Replacing the long-range repulsion in an acyclic C₁₀H₁₂ non-Kekulé diradical by a short-range lower bound

The molecule is C₁₀H₁₂, with the SMILES [CH2]C(=C)C(C=C)=C([CH2])C=C. Its 10 carbons, numbered in that order, have one π orbital each, and the nine bonds are 1–2–3, 4–5–6, 7–8, 9–10, 2–4, 4–7 and 7–9. The Hamiltonian is H = −t Σ hᵢⱼ + U Σ nᵢ↑nᵢ↓ + Σ Vᵢⱼ(nᵢ − 1)(nⱼ − 1), where hᵢⱼ = Σσ (c†ᵢσ cⱼσ + h.c.) hops along a bond. Here t = 2.4 eV and U = 11.13 eV. The geometry is idealized as flat, with bonds of 1.4 Å and 120° angles; 1–2–4–5, 7–4–5–6, 2–4–7–9 and 4–7–9–10 are trans. The last sum has each pair of atoms once. At r Å apart, Vᵢⱼ is the Mataga–Nishimoto form U/(1 + Ur/14.4) rounded to 0.01 eV, which at the shortest distances gives 5.35 eV at 1.40 Å, 3.87 eV at 2.425 Å and 3.52 eV at 2.80 Å.

E₀ is the lowest energy of this finite Pariser–Parr–Pople model with 10 π electrons. How much of the repulsion can a short-range model keep, while staying below it as an operator?

Bounds are rounded outwards (lower ones down, upper ones up), and the uniform repulsion W is rounded down. Errors come from the printed numbers.

Up to one-body terms the repulsion is ½Σᵢⱼ Vᵢⱼnᵢnⱼ, with Vᵢᵢ = U. Some of its rows are:
atom 1: 11.13, 5.35, 3.87, 3.87, 2.88, 2.62, 3.52, 3.87, 2.62, 2.27
atom 2: 5.35, 11.13, 5.35, 5.35, 3.87, 3.52, 3.87, 3.52, 2.88, 2.34
atom 3: 3.87, 5.35, 11.13, 3.87, 3.52, 3.87, 2.88, 2.62, 2.34, 1.95
atom 4: 3.87, 5.35, 3.87, 11.13, 5.35, 3.87, 5.35, 3.87, 3.87, 2.88
atom 5: 2.88, 3.87, 3.52, 5.35, 11.13, 5.35, 3.87, 2.88, 3.52, 2.62
atom 6: 2.62, 3.52, 3.87, 3.87, 5.35, 11.13, 2.88, 2.34, 2.62, 2.09
atom 7: 3.52, 3.87, 2.88, 5.35, 3.87, 2.88, 11.13, 5.35, 5.35, 3.87
atom 8: 3.87, 3.52, 2.62, 3.87, 2.88, 2.34, 5.35, 11.13, 3.87, 3.52

Put xᵢ = nᵢ − 1, so that Σxᵢ = 0; all eigenvalues below are on such neutral vectors. If V − W is positive semidefinite on them, dropping ½x·(V − W)x can only lower the energy. This is Onsager's argument, and it leaves the repulsion W and a one-body potential. The simpler model's ground state, tried in the full H, also gives an upper bound. A uniform on-site W can be as large as V's least eigenvalue, 4.544 eV, whose charge pattern is (0.11, −0.41, 0.11, 0.59, −0.31, 0.09, −0.50, 0.16, 0.27, −0.11). With W = 4.54 eV, the dropped term's mean in H's numerical ground state is spread over V's eigenvectors as follows.

eigenvalue v | ⟨x²⟩ along it | ½(v − 4.54)⟨x²⟩
4.544 | 0.5141 | 0.001
4.951 | 0.4760 | 0.098
5.317 | 0.4523 | 0.176
5.838 | 0.4184 | 0.272
6.747 | 0.1859 | 0.205
7.245 | 0.2535 | 0.343
8.537 | 0.1458 | 0.291
10.701 | 0.0820 | 0.253
13.632 | 0.0410 | 0.186

A small semidefinite program then chooses, for each of three ranges, a W that is positive semidefinite on neutral vectors and makes that mean nearly least, and V − W ⪰ 0 is checked exactly after rounding. The table has each entry where some W isn't 0.

atom or pair | V | W on-site | W up to one bond | W up to two bonds
1 | 11.13 | 6.49 | 6.33 | 7.47
2 | 11.13 | 4.01 | 6.18 | 7.20
3 | 11.13 | 6.42 | 6.50 | 7.58
4 | 11.13 | 4.50 | 5.82 | 7.27
5 | 11.13 | 4.75 | 6.93 | 6.80
6 | 11.13 | 5.57 | 7.02 | 6.70
7 | 11.13 | 4.17 | 6.25 | 6.97
8 | 11.13 | 5.44 | 6.49 | 6.24
9 | 11.13 | 4.09 | 6.14 | 6.67
10 | 11.13 | 6.43 | 7.03 | 7.92
1–2 | 5.35 | 0 | 0.87 | 1.76
2–3 | 5.35 | 0 | 0.99 | 1.92
2–4 | 5.35 | 0 | 0.77 | 1.60
4–5 | 5.35 | 0 | 0.80 | 1.49
4–7 | 5.35 | 0 | 0.79 | 1.59
5–6 | 5.35 | 0 | 1.67 | 1.33
7–8 | 5.35 | 0 | 1.04 | 1.03
7–9 | 5.35 | 0 | 0.80 | 1.42
9–10 | 5.35 | 0 | 1.03 | 1.72
1–3 | 3.87 | 0 | 0 | 1.07
1–4 | 3.87 | 0 | 0 | 0.50
2–5 | 3.87 | 0 | 0 | 0.21
2–7 | 3.87 | 0 | 0 | 0.33
3–4 | 3.87 | 0 | 0 | 0.51
4–6 | 3.87 | 0 | 0 | 0.31
4–8 | 3.87 | 0 | 0 | 0.24
4–9 | 3.87 | 0 | 0 | 0.36
5–7 | 3.87 | 0 | 0 | 0.45
7–10 | 3.87 | 0 | 0 | 0.43
8–9 | 3.87 | 0 | 0 | 0.11

Each interacting model's energy is certified by Barta's inequality in Lieb's cone of spin-reflection-positive states, in about 0.4 s. The best determinant found, with Sᶻ = 1, gives −14.343 eV, which is 1.740 eV above the last row's upper bound. Errors are measured from that bound, as shares of this correlation energy.

W | largest eigenvalue of V − W | dropped term's mean in H's state | Σ⟨nᵢ↑nᵢ↓⟩ in the simpler model | E₀ ≥ | E₀ ≤ | lower bound's error
none (Hartree) | 13.63 | 7.656 | degenerate | −26.742 | – | 613%
uniform on-site | 9.09 | 1.825 | 1.52 | −18.148 | −15.799 | 119%
on-site | 8.45 | 1.260 | 1.43 | −17.486 | −15.918 | 81%
up to one bond | 5.77 | 0.593 | 1.36 | −16.711 | −16.045 | 36%
up to two bonds | 4.53 | 0.391 | 1.33 | −16.494 | −16.062 | 24%
all of V | 0.00 | 0.000 | 1.28 | −16.084 | −16.083 | –

Cutting V off in the fluctuations x, while keeping the one-body potential, isn't safe. Taking U alone or U and the bonds' Vᵢⱼ as W leaves least eigenvalues of −6.59 and −8.18 eV in V − W, and gives energies of about −11.012 and −16.014 eV, both above E₀.